Sturmian bounds for H₄³⁺ as a square

Nuclei 1–4, each of charge 1, are fixed in order around a square of side 2 about the origin of the xy plane, with 1 on the x axis. An electron in ℝ³, at distances r₁, …, r₄ from them, has H = −½Δ − 1/r₁ − 1/r₂ − 1/r₃ − 1/r₄ in atomic units. We enclose its ground energy E.

Bounds are rounded outwards (lower ones down, upper ones up). Gaps come from the printed bounds.

The point group D₄h makes all 4 sites equivalent. The table gives the distances Rᵢⱼ, the potential of the other charges Zⱼ, and ⟨H⟩ (rounded up) in each nucleus's own 1s orbital. Distances, overlaps and matrices are shown rounded, but used unrounded.
site | to 1 | to 2 | to 3 | to 4 | Σ Zⱼ/Rᵢⱼ | 1s energy
1 | 0 | 2 | 2.83 | 2 | 1.35 | −1.79
Site 1 gives E ≤ −1.79, and merging all 4 units of charge gives E ≥ −8.

In the inner product of −½Δ + k²/2, k/rᵢ = Σₙ Pᵢₙ/n, where Pᵢₙ projects on the n² Sturmians of shell n about site i (hydrogen orbitals, all with exponent k). So H ≥ −k²/2 exactly when K = Σ ZᵢPᵢₙ/n is at most k (Birman–Schwinger). Past shell N, replacing 1/n by 1/(N+1) raises K and gives a lower bound on E, while replacing it by 0 gives an upper bound. As Σₙ Pᵢₙ = 1, either leaves a finite matrix.

For N = 1, K ≤ 2 + ½Σ ZᵢPᵢ₁, and that sum's nonzero eigenvalues are those of Mᵢⱼ = S(Rᵢⱼ)Zⱼ, with the overlap S(R) = (1+kR)e^(−kR). For a positive v, the top one lies between the least and greatest (Mv)ᵢ/vᵢ (Collatz–Wielandt). At k = 2.6, S(2) = 0.034 and S(2.83) = 0.0053. Each row sums to 1 + 2×0.034 + 0.0053, which unrounded is at most 1.074. So K ≤ 2 + 1.074/2 ≤ 2.6, and E ≥ −3.38.
For the upper bound, K ≥ Σ ZᵢPᵢ₁. At k = 1.45, S(2) = 0.215 and S(2.83) = 0.084. Each row sums to 1 + 2×0.215 + 0.084, which unrounded is at least 1.513. So K reaches 1.513 ≥ 1.45, and E ≤ −1.05125.

For N = 2, K ≤ 4/3 + Σ Zᵢ(2Pᵢ₁/3 + Pᵢ₂/6). The ground state is positive, hence symmetric, which leaves 3 functions: the 1s, the 2s and the 2p that points away from the centroid, each summed over equivalent sites and divided by the root of their number. With w = kR, overlaps along a bond are e^(−w) times −2w²/3 (1s, 2s), 1+w−2w²/3+w³/3 (2s, 2s), 2w(1+w)/3 (1s, facing 2p), w(1+w−w²)/3 (2s, facing 2p), 1+w−w³/3 (parallel 2pσ) and 1+w+w²/3 (2pπ). At k = 2.2, let G be the Gram matrix, and d be 2.2 − 4/3 divided by 2Zᵢ/3 or Zᵢ/6. Then G ≤ diag(d) proves K ≤ k.
G | 1s | 2s | 2p | d
1s | 1.147 | −0.368 | −0.334 | 1.3
2s | −0.368 | 1.635 | 0.485 | 5.2
2p | −0.334 | 0.485 | 1.573 | 5.2
diag(d) − G has the positive pivots 0.153, 2.68 and 2.28, so E ≥ −2.42.

More shells, with k tuned, give these bounds in interval arithmetic. Only functions invariant under D₄h are needed, as the ground state is positive.
N | functions | tail 4/(N+1) | lower | upper | gap/(−E) | time
1 | 1 | 2 | −3.23 | −1.10 | 99% | 20 ms
2 | 3 | 4/3 | −2.35 | −1.63 | 34% | 20 ms
3 | 7 | 1 | −2.20 | −2.00 | 9.3% | 20 ms
4 | 13 | 4/5 | −2.168 | −2.107 | 2.8% | 20 ms
6 | 34 | 4/7 | −2.153 | −2.132 | 0.98% | 20 ms
8 | 70 | 4/9 | −2.1481 | −2.1383 | 0.46% | 30 ms
12 | 203 | 4/13 | −2.1457 | −2.1425 | 0.15% | 0.1 s
16 | 444 | 4/17 | −2.1451 | −2.1436 | 0.070% | 0.3 s
20 | 825 | 4/21 | −2.14483 | −2.14399 | 0.039% | 1.5 s
From N = 12 to 20 the gap falls like N^−2.6. The upper bound passes site 1's −1.79 by N = 3. An uncertified Ritz calculation in 208 Gaussians gives −2.14449.

A cut only misprices the weight beyond it. Here, uncertified, are the N = 20 trial state's weights ⟨Pᵢₙ⟩ in percent, the Gaussians' ⟨1/rᵢ⟩ = −∂E/∂Zᵢ, and the same derivative of the N = 2 lower bound.
site | n=1 | 2 | 3 | 4 | 5 | n>5 | ⟨1/rᵢ⟩ | at N=2
1 | 23.1 | 30.6 | 28.8 | 11.2 | 2.3 | 4.0 | 0.689 | 0.895
So ⟨−½Δ⟩ ≈ −2.144 + 4×0.689 ≈ 0.61.

Multiplying every length by t, at N = 20, with the nuclear repulsion U ≥ 2.707/t:
t | E | gap/(−E) | E + U at least
0.25 | [−4.92247, −4.92204] | 0.0087% | 5.90
0.5 | [−3.40371, −3.40320] | 0.015% | 2.01
0.75 | [−2.62140, −2.62076] | 0.024% | 0.987
1 | [−2.14483, −2.14399] | 0.039% | 0.562
1.25 | [−1.8243, −1.8231] | 0.066% | 0.341
1.5 | [−1.5947, −1.5931] | 0.10% | 0.209
2 | [−1.2908, −1.2882] | 0.20% | 0.0627
E rises with t (Lieb–Simon), so each row's lower bound holds out to the next, starting from −8 at t = 0. That keeps E + U above hydrogen's −0.5 for all t ≤ 2.